Is there a complete gap above band 2 of a tetragonal lattice with space group P4̄2₁m?

An atom in the infinite continuum has H = −∇² + V with

V = −0.8 cos z + (cos x sin z − cos y sin z) − 1.5 sin x sin y sin z.

The coordinates are the phases bᵢ·r of the cell's reciprocal basis, so ∇² = ∂x² + ∂y² + 0.75∂z², with energies in units of ħ²b₁²/2m. Reciprocal vectors G = (h, j, l) have integer entries, and |G|² = h² + j² + 0.75l². Bound Δ = min E₃(k) − max E₂(k), over the whole Brillouin zone of the primitive cell.

Bounds are rounded outwards (lower ones down, upper ones up), and squared distances are rounded up. Percentages and bounds on Δ come from the printed numbers, unless marked “before rounding” or “by slope”.

Term by term V ≥ −(0.8×1 + 1×2 + 1.5×1) = −4.3, and subdividing the cell proves V ≥ v = −2.31.

Symmetry and time reversal leave 1/16 of the zone, a polyhedron with corners Γ = (0, 0, 0), Z = (0, 0, 1/2), X = (1/2, 0, 0), R = (1/2, 0, 1/2), M = (1/2, 1/2, 0) and A = (1/2, 1/2, 1/2), where |k|² ≤ 11/16. Plane waves up to a cutoff give upper bounds. On the rest H(k) ≥ d(G) = (|G| − |k|max)² − 2.31. If every d exceeds 0.4, subtracting Σ V|G⟩⟨G|V/(d − 0.4) over them (Schur) gives a lower matrix, whose levels below 0.4 are lower bounds at every k. Where a coarse search puts the edges, the two matrices give:

G² up to | waves | least d | E₂ at Γ | E₃ at M
3 | 29 | (√4 − 0.829)² − 2.31 ≈ −0.9 | ≤ −0.130, no lower bound | ≤ 0.086, no lower bound
5.75 | 81 | (√6.75 − 0.829)² − 2.31 ≈ 0.8 | [−0.245, −0.202] | [−0.101, 0.001]
9.75 | 147 | (√10 − 0.829)² − 2.31 ≈ 3.1 | [−0.2096, −0.2075] | [−0.0153, −0.0112]
14.75 | 277 | (√15.75 − 0.829)² − 2.31 ≈ 7.5 | [−0.208254, −0.208201] | [−0.01276, −0.01262]

With 277 waves, the symmetry points and corners show that Δ ≤ −0.012 + 0.209 = 0.197:

k | levels for V = 0 | lower bands, roughly | E₂ | E₃
Γ | 0, 3/4 (×2) | −0.61 | [−0.209, −0.208] | [0.303, 0.305]
Z | 3/16 (×2), 19/16 (×8) | −0.59 | [−0.256, −0.255] | [0.311, 0.312]
X | 1/4 (×2), 1 (×4) | −0.42 | [−0.420, −0.419] | [0.219, 0.220]
R | 7/16 (×4) | −0.41 | [−0.409, −0.408] | [0.175, 0.177]
M | 1/2 (×4) | −0.32 | [−0.325, −0.324] | [−0.013, −0.012]
A | 11/16 (×8) | −0.32 | [−0.320, −0.318] | [0.003, 0.004]

In between, use that H(k) − |k|² is affine in k. Cut the domain into eight cells and freeze the two lowest states of each centre. Their top Ritz value is at least E₂ and convex in k, so the corners prove E₂ ≤ −0.054:

corners (worst 6 cells) | top Ritz value there
Γ, Z, R, (1/4, 1/4, 1/4) | −0.054, −0.160, −0.186, −0.224
(1/4, 1/4, 1/4), Z, R, A | −0.228, −0.069, −0.292, −0.172
Γ, X, (1/4, 0, 1/4), (1/4, 1/4, 1/4) | −0.071, −0.280, −0.250, −0.218
Γ, X, (1/4, 1/4, 0), (1/4, 1/4, 1/4) | −0.078, −0.275, −0.242, −0.219
(1/4, 1/4, 1/4), X, M, A | −0.218, −0.288, −0.228, −0.162
(1/4, 1/4, 1/4), X, R, A | −0.194, −0.302, −0.345, −0.171

For E₃, cut the domain afresh, and in each cell add to the lower matrix a large multiple of the projector on the centre's two lowest states. That has rank two, so the least eigenvalue μ is still at most E₃. For any point c, μ − |k − c|² is concave in k, so its least value at the corners bounds the whole cell. With rounded entries this gives E₃ ≥ −0.114:

corners (worst 6 cells) | μ there | c | squared distance to c | least difference
(1/4, 1/4, 1/4), X, M, A | 0.073, 0.166, −0.074, −0.059 | (0.5, 0.49, 0.23) | 0.121, 0.280, 0.040, 0.055 | −0.114
(1/4, 1/4, 1/4), X, R, A | 0.039, 0.172, 0.143, −0.084 | (0.5, 0.4, 0.4) | 0.102, 0.280, 0.168, 0.018 | −0.108
(1/4, 1/4, 0), X, M, (1/4, 1/4, 1/4) | 0.071, 0.164, −0.102, 0.075 | M | 0.125, 0.250, 0, 0.172 | −0.102
(1/4, 1/4, 1/4), (1/4, 1/4, 1/2), R, A | 0.080, 0.088, 0.121, −0.086 | (0.5, 0.46, 0.5) | 0.154, 0.107, 0.212, 0.002 | −0.091
Γ, Z, R, (1/4, 1/4, 1/4) | 0.252, 0.263, 0.016, 0.092 | (0.38, 0, 0.38) | 0.253, 0.156, 0.026, 0.093 | −0.010
Γ, X, R, (1/4, 1/4, 1/4) | 0.170, 0.155, 0.077, 0.055 | (0.3, 0.04, 0.3) | 0.160, 0.110, 0.072, 0.049 | 0.005

Conversely, E₂ ≥ −0.208254 at Γ and E₃ ≤ −0.01262 at M, so Δ ≤ 0.195634. The slack is the distance to that, as a share of its size. Now bisect the worst cell repeatedly, each half keeping its parent's bound if that is better. Here the corner values and distances aren't rounded. For comparison, the last column uses only that √(E + 2.31) has slope at most 1 in k, with at least as many cells.

cells | max E₂ ≤ | min E₃ ≥ | Δ ≥ | slack | time | Δ ≥, by slope
3 + 3 | 0.078 | −0.181 | −0.259 | 232% | 0.5 s | −2.402
8 + 8 | −0.054 | −0.114 | −0.060 | 131% | 1.8 s | −1.781
40 + 40 | −0.194 | −0.037 | 0.157 | 20% | 11 s | −0.881
200 + 200 | −0.20820 | −0.01283 | 0.19537 | 0.13% | 50 s | −0.347

So 0.19537 ≤ Δ ≤ 0.195634, and the gap is complete. Before rounding, the cutoff's uncertainty in the two levels behind the upper bound makes up 72% of this interval. Discarding the cells whose bounds rule them out puts the maximum within 0.032 of Γ, up to symmetry.

The same proof at other depths gives:

V scaled by | max E₂ | min E₃ | Δ
0.25 | [0.631, 0.632] | [0.456, 0.459] | [−0.176, −0.172]
0.5 | [0.394, 0.395] | [0.346, 0.348] | [−0.049, −0.046]
0.75 | [0.108, 0.109] | [0.185, 0.187] | [0.076, 0.079]
1 | [−0.208254, −0.20820] | [−0.01283, −0.01262] | [0.19537, 0.195634]

The gap opens between 0.5 and 0.75 times this depth.